Entropy of a five-state model with exclusions on the square lattice

Each site of the infinite square lattice is in one of the states a, b, c, d, e. Nearest neighbours may not form the pairs ae, bb, cc, cd, dd or de, in either order. All allowed configurations have weight 1. Bound κ = lim Z^(1/N), where Z sums these weights on a rectangle of N sites with free boundaries. The entropy per site is ln κ.

Bounds are rounded outwards (lower ones down, upper ones up). Gaps and percentages come from the printed numbers.

Let λₙ and μₙ be the growth factors of Z per row on an open strip and on a cylinder, with rows of n sites. Building Z column by column instead uses a matrix S that is symmetric, because the weights are mirror symmetric. Rayleigh's principle for S, with half of a strip as trial vector, gives κ^(n−m) ≥ λₙ/λₘ for odd m < n, and tr Sⁿ gives κⁿ ≤ μₙ for even n (Calkin–Wilf).

Each growth factor is the top eigenvalue of a transfer matrix T. Rows equivalent under spatial symmetry form one class. Entry (i, j) sums the weights of all rows of class j that can follow one of class i. Rows that are forbidden, or that nothing can follow, are left out.

Strip of 1, on a, b, c, d, e: T = [1 1 1 1 0; 1 0 1 1 1; 1 1 0 0 1; 1 1 0 0 0; 0 1 1 0 1] has the characteristic factor x⁴ − 3x³ − 3x² + 6x + 1, so λ₁ ≈ 3.3330.
Strip of 2, on aa, ab, ac, ad, bc, bd, be, ce, ee: T = [1 2 2 2 2 2 0 0 0; 1 1 2 2 1 1 1 1 0; 1 2 1 1 1 1 1 1 0; 1 2 1 1 1 1 0 0 0; 1 1 1 1 1 1 1 1 1; 1 1 1 1 1 1 1 0 0; 0 1 1 0 1 1 1 2 1; 0 1 1 0 1 0 2 1 1; 0 0 0 0 2 0 2 2 1] maps (47, 41, 38, 31, 36, 30, 30, 27, 25) to (399, 349, 321, 264, 305, 253, 254, 227, 211), so 227/27 ≤ λ₂ ≤ 264/31. Numerically, λ₂ ≈ 8.4719. Closing it changes nothing, so μ₂ = λ₂.
Cylinder of 3, on aaa, aab, aac, aad, abc, abd, bce, bee, cee, eee: T = [1 3 3 3 6 6 0 0 0 0; 1 2 3 3 4 4 2 0 0 0; 1 3 2 2 4 4 2 0 0 0; 1 3 2 2 4 4 0 0 0 0; 1 2 2 2 3 3 2 1 1 0; 1 2 2 2 3 3 1 0 0 0; 0 1 1 0 2 1 3 2 2 1; 0 0 0 0 2 0 4 2 3 1; 0 0 0 0 2 0 4 3 2 1; 0 0 0 0 0 0 6 3 3 1] maps (43, 36, 34, 32, 30, 27, 17, 13, 13, 12) to (691, 575, 545, 511, 478, 435, 272, 205, 205, 192), so 205/13 ≤ μ₃ ≤ 435/27. Numerically, μ₃ ≈ 15.997.

Each eigenvalue lies between a Rayleigh quotient and the largest ratio (Tv)ᵢ/vᵢ of a positive vector (Collatz–Wielandt), and what follows uses those enclosures unrounded, or the exact values. The table takes the best m, and gives the least gap so far in ln κ over the entropy, Δ ≈ 0.958 per site. The time at n = 5 includes finding μ₅.
n | m | κ ≥ | κ ≤ | gap/Δ | time
2 | 1 | 2.5418 | 2.9107 | 14% | <0.01 s
3 | 1 | 2.5608 | – | 13% | <0.01 s
4 | 3 | 2.5929 | 2.6418 | 2.0% | 0.01 s
5 | 3 | 2.5960 | – | 1.8% | 0.05 s
6 | 5 | 2.6019 | 2.6145 | 0.50% | 0.4 s
7 | 5 | 2.6025 | – | 0.48% | 0.5 s
8 | 7 | 2.6036 | 2.6080 | 0.18% | 15 s

Parity matters here: μ₃^(1/3) = 2.520 is below κ. The trial vector may also weight the states a, b, c, d, e along each side of the strip: (7, 6, 6, 6, 4) lifts √(λ₃/λ₁) from 2.5608 to 2.5994, and (2, 2, 2, 2, 1) lifts √(λ₅/λ₃) from 2.5960 to 2.6037.

Altogether 2.6037 ≤ κ ≤ 2.6080, so 0.9569 ≤ ln κ ≤ 0.9586. Averaging each interaction independently, like Pauling, gives κ ≈ 5 × (16/25)² = 2.0480, whose logarithm lies 25% of Δ below the lower bound.